Two spin-½ fermions in a row of four wells, in one dimension

Two spin-½ fermions (ħ = m = 1) move in the continuum on the whole line, in the potential v(x) = −3/cosh²((x + 3.75)/0.75) − 3/cosh²((x + 1.25)/0.75) − 3/cosh²((x − 1.25)/0.75) − 3/cosh²((x − 3.75)/0.75). They have the Rydberg-dressed repulsion w(r) = 0.5/[1 + (r/2)⁶]. E is the lowest singlet, and E′ the lowest triplet.

Bounds, including those on v and orbital energies, are rounded outwards (lower ones down, upper ones up). Gaps come from the printed numbers.

Cutting the line at ±8 with Neumann conditions can only lower E, and v ≥ −0.001 outside. With one or two particles out there, their repulsion dropped and the rest bounded as below, the energy is at least −1.957 − 0.001 = −1.958 or −2 × 0.001 = −0.002. So a lower bound for |x| < 8 holds on the whole line, up to −1.958.

Inside the cuts, orbitals 1 to 4 have energies of at least −1.957, −1.868, −1.749, −1.653. Dropping w gives E ≥ −2 × 1.957 = −3.914.

A preliminary trial state gives E ≤ −3.79. Bazley's inequality w ≥ P[P(w + c)⁻¹P]⁻¹P − c holds for any projection P and shift c > 0. If P keeps the orbital products with energy under the cutoff −3.79 + c, all others stay at or above −3.79, and a finite matrix gives the bound. For the orbitals (1,1) alone, ⟨w⟩ ≈ 0.252 would become 1/3.506 − 0.15 ≈ 0.135 at c = 0.15. The cutoff −3.64 keeps (1,1), (1,2), (1,3) and (2,2), where 1/(w + 0.15) ≈ [[3.506, 0, −1.060, −1.293], [0, 3.023, 0, 0], [−1.060, 0, 3.946, 1.254], [−1.293, 0, 1.254, 4.356]]. From unrounded entries and orbital energies, H becomes [[−3.729, 0, 0.064, 0.081], [0, −3.643, 0, 0], [0.064, 0, −3.564, −0.065], [0.081, 0, −0.065, −3.612]], which gives −3.803. The best trial state's main configurations in the first eight orbitals have these uncertified weights.
orbitals | energy | in that matrix's lowest state | in the best trial state
(1,1) | −2 × 1.957 = −3.914 | 0.6656 | 0.6064
(2,2) | −2 × 1.868 = −3.736 | 0.2147 | 0.2462
(1,3) | −1.957 − 1.749 = −3.706 | 0.1197 | 0.1428
(3,3) | −2 × 1.749 = −3.498 | left out | 0.0032
(2,4) | −1.868 − 1.653 = −3.521 | left out | 0.0009
all others | – | under 0.0005 | 0.0005

Rayleigh–Ritz with walls at ±8 gives upper bounds, and gaps are relative to w's effect, 0.118.
c | cutoff | Neumann states | lower | upper | gap | time
0.15 | −3.64 | 4 | −3.8025 | −3.7933 | 7.8% | 30 ms
1.5 | −2.29 | 11 | −3.7960 | −3.7947 | 1.1% | 30 ms
3 | −0.79 | 37 | −3.79563 | −3.79548 | 0.13% | 40 ms
10 | 6.21 | 189 | −3.7955765 | −3.7955720 | 0.0038% | 80 ms
So −3.7955765 ≤ E ≤ −3.7955720. Removing one particle leaves one particle in [−1.95689, −1.95688], costing 1.8386820 to 1.8386965.

The same method encloses the other state.
state | bound without w (inside the cuts) | main orbitals and weight | lower | upper | minus E
lowest triplet | −3.825 | (1,2), 95% | −3.7868173 | −3.7868131 | [0.0087547, 0.0087634]

Other repulsions give:
w | E | E′ − E
0.05/[1 + (r/2)⁶] | [−3.89027, −3.89025] | [0.07169, 0.07172]
0.125/[1 + (r/2)⁶] | [−3.86136, −3.86134] | [0.04993, 0.04997]
0.25/[1 + (r/2)⁶] | [−3.82830, −3.82829] | [0.02685, 0.02688]
0.75/[1 + (r/2)⁶] | [−3.78023, −3.78022] | [0.00347, 0.00349]